Free energy of the Potts lattice gas on the square lattice with third neighbours

The infinite square lattice with third neighbours has a site at each integer (x,y). Bonds join sites that differ by (1,0), (0,1), (2,0) or (0,2). Each site is empty (0, with n = 0) or holds a particle a, b or c (n = 1). sᵢⱼ is 1 for two particles of the same species and otherwise 0. The Boltzmann weight has a factor (1/6)^sᵢⱼ for each bond and (1/2)^nᵢ for each site. Z sums these weights on a box of N sites with free boundaries. Bound p = lim (ln Z)/N, which is −βf per site.

Bounds are rounded outwards (lower ones down, upper ones up). Gaps and percentages come from the printed numbers.

Give the states 0, a, b, c independent probabilities (5/7, 2/21, 2/21, 2/21) on every site. By Gibbs–Bogoliubov, p is at least any state's entropy plus its mean log weight, here 0.91216 + (16/147) ln(1/6) + (2/7) ln(1/2), so p ≥ 0.5190.

Order the sites by y, then x, and write the weight as a product of one factor W per site, which depends on that site and on a few earlier ones, its shield. Summing over the last site turns its W into a number R(shield), and so on backwards, so each site multiplies Z by between min R and max R. Moving a positive factor from some sites in one W to their translates in another leaves p unchanged, and can make R more even. Site 0 is the origin, and its shield is the first k of 1, 2, … = (−1,0), (−2,0), (0,−1), (0,−2), (1,−1), (2,−1), (2,−2), (1,−2). Shield states are listed up to permuting the species.

With nothing moved, only the sites that interact with site 0 matter.
W = (1/6)^(s₀₁ + s₀₂ + s₀₃ + s₀₄) · (1/2)^n₀. The 51 sums run from R(aabc) = 1 + 0.0139 + 2×0.0833 ≈ 1.181 to R(0000) = 1 + 3×0.500 = 2.500.
Hence, rounding outwards, 1.180 ≤ e^p ≤ 2.500, and 0.165 ≤ p ≤ 0.917.

At k = 4, move factors from 1 to 0; 2 to 0; 3 to 0 and 1,2 to 0,1.
W = (1/6)^(s₀₁ + s₀₂ + s₀₃ + s₀₄) · (1/2)^n₀ · (5/6)^(3n₀ − n₁ − n₂ − n₃) · (7/6)^(s₀₁ − s₁₂). The 51 sums run from R(000a) = 1 + 0.0482 + 2×0.2894 = 1.627 to R(aaa0) = 1.481 + 0.002 + 2×0.429 = 2.341.
Hence, rounding outwards, 1.626 ≤ e^p ≤ 2.341, and 0.486 ≤ p ≤ 0.851.

Next, arbitrary moved factors are optimized for each side separately, the lower one by a local search. The upper bound is then the Markov entropy decomposition, which replaces the entropy per site by that of a site given its shield. Gaps are relative to Δ = p + 0.4774, the gain over uniformly random states, which is 1.10 at the midpoint of the best bounds.
k | shield states | p ≥ | p ≤ | gap/Δ | time
4 | 51 | 0.605 | 0.710 | 9.5% | 0.2 s
5 | 187 | 0.607 | 0.710 | 9.4% | 0.5 s
6 | 715 | 0.607 | 0.678 | 6.5% | 1 s
7 | 2,795 | 0.607 | 0.675 | 6.2% | 4 s
8 | 11,051 | 0.607 | 0.643 | 3.3% | 26 s

Adding (1,−2) at k = 8 divides the gap by 1.9, while adding (1,−1) at k = 5 removes 1.9% of it. The Bethe approximation, 0.6422, is not excluded by the bounds. At k = 5, the upper bound is 0.917 with nothing moved, 0.800 with one-site factors and 0.710 with pairs, as with all factors.

The local distribution that attains the k = 8 upper bound has, uncertified, ⟨sᵢⱼ⟩ = 0.009 and ⟨nᵢ⟩ = 0.373, against 0.027 and 0.286 in the product state. With the weight (1/2)^(nᵢ) changed to w^(nᵢ), w = 1/3 gives p ≤ 0.504 and w = 3/4 gives p ≤ 0.807. As p is convex in ln w, with slope ⟨nᵢ⟩, chords to p ≥ 0.607 prove 0.25 ≤ ⟨nᵢ⟩ ≤ 0.50, averaged over sites.